Envelope bounds from Coulomb and oscillator tangents

(a) A particle in four dimensions has H = −∇² + V with V = 2r^(3/2) + 2√r (ħ²/2m = 1). E(n, ℓ) is the level with n radial nodes and angular momentum ℓ. Enclose E(0, 1), E(1, 0) and E(2, 1).
(b) As in (a), with V = 2r^(3/2) + 8√r.

Bounds are rounded outwards (lower ones down, upper ones up). Percentage gaps come from the rounded numbers as printed.

(a) Here V′ = 3√r + 1/√r, and
  (r²V′)′ = 15r^(3/2)/2 + 3√r/2 ≥ 0
  (V′/r)′ = −3/(2r^(3/2)) − 3/(2r^(5/2)) ≤ 0
So V is convex in −1/r and concave in r². It lies above each tangent A − Z/r, with levels A − Z²/(2n + 2ℓ + 3)², and below each tangent B + ω²r², with levels B + ω(4n + 2ℓ + 4).

E(0, 1). The best Coulomb contact solves r³V′ = 25/2, near r = 1.42. At r = 36/25, Z = r²V′ = 28728/3125 and A = V + rV′ = 306/25, so E ≥ 306/25 − (28728/15625)² > 8.85. For the oscillator r³V′ = 18 near 1.58. At r = 25/16, ω² = V′/(2r) = 182/125 and B = V − rV′/2 = 365/128, so E ≤ 365/128 + 6√(182/125) < 10.10.

E(1, 0). The best Coulomb contact solves r³V′ = 25/2, near r = 1.42. At r = 36/25, Z = r²V′ = 28728/3125 and A = V + rV′ = 306/25, so E ≥ 306/25 − (28728/15625)² > 8.85. For the oscillator r³V′ = 32 near 1.88. At r = 16/9, ω² = V′/(2r) = 171/128 and B = V − rV′/2 = 86/27, so E ≤ 86/27 + 8√(171/128) = 86/27 + 3√38/2 < 12.44.

E(2, 1). The best Coulomb contact solves r³V′ = 81/2, near r = 2.01. At r = 49/25, Z = r²V′ = 58996/3125 and A = V + rV′ = 448/25, so E ≥ 448/25 − (58996/28125)² > 13.51. For the oscillator r³V′ = 98 near 2.62. At r = 25/9, ω² = V′/(2r) = 126/125 and B = V − rV′/2 = 130/27, so E ≤ 130/27 + 14√(126/125) < 18.88.

The bounds, and their gap as a share of the state's kinetic energy, are
level | lower | upper | numerical (uncertified) | kinetic energy (uncertified) | gap
E(0, 1) | 8.85 | 10.10 | 9.885 | 3.54 | 35%
E(1, 0) | 8.85 | 12.44 | 11.927 | 4.38 | 82%
E(2, 1) | 13.51 | 18.88 | 18.163 | 6.92 | 78%

(b) Here V′ = 3√r + 4/√r, and
  (r²V′)′ = 15r^(3/2)/2 + 6√r ≥ 0
  (V′/r)′ = −3/(2r^(3/2)) − 6/r^(5/2) ≤ 0
So V is convex in −1/r and concave in r².

E(0, 1). The best Coulomb contact solves r³V′ = 25/2, near r = 1.22. At r = 81/64, Z = r²V′ = 363771/32768 and A = V + rV′ = 10557/512, so E ≥ 10557/512 − (363771/163840)² > 15.68. For the oscillator r³V′ = 18 near 1.37. At r = 36/25, ω² = V′/(2r) = 65/27 and B = V − rV′/2 = 1008/125, so E ≤ 1008/125 + 6√(65/27) < 17.38.

E(1, 0). The best Coulomb contact solves r³V′ = 25/2, near r = 1.22. At r = 81/64, Z = r²V′ = 363771/32768 and A = V + rV′ = 10557/512, so E ≥ 10557/512 − (363771/163840)² > 15.68. For the oscillator r³V′ = 32 near 1.66. At r = 16/9, ω² = V′/(2r) = 63/32 and B = V − rV′/2 = 248/27, so E ≤ 248/27 + 8√(63/32) = 248/27 + 3√14 < 20.42.

E(2, 1). The best Coulomb contact solves r³V′ = 81/2, near r = 1.79. At r = 16/9, Z = r²V′ = 1792/81 and A = V + rV′ = 752/27, so E ≥ 752/27 − (1792/729)² > 21.80. For the oscillator r³V′ = 98 near 2.39. At r = 9/4, ω² = V′/(2r) = 43/27 and B = V − rV′/2 = 171/16, so E ≤ 171/16 + 14√(43/27) < 28.36.

The bounds, and their gap as a share of the state's kinetic energy, are
level | lower | upper | numerical (uncertified) | kinetic energy (uncertified) | gap
E(0, 1) | 15.68 | 17.38 | 16.949 | 4.66 | 36%
E(1, 0) | 15.68 | 20.42 | 19.398 | 5.55 | 85%
E(2, 1) | 21.80 | 28.36 | 27.073 | 8.28 | 79%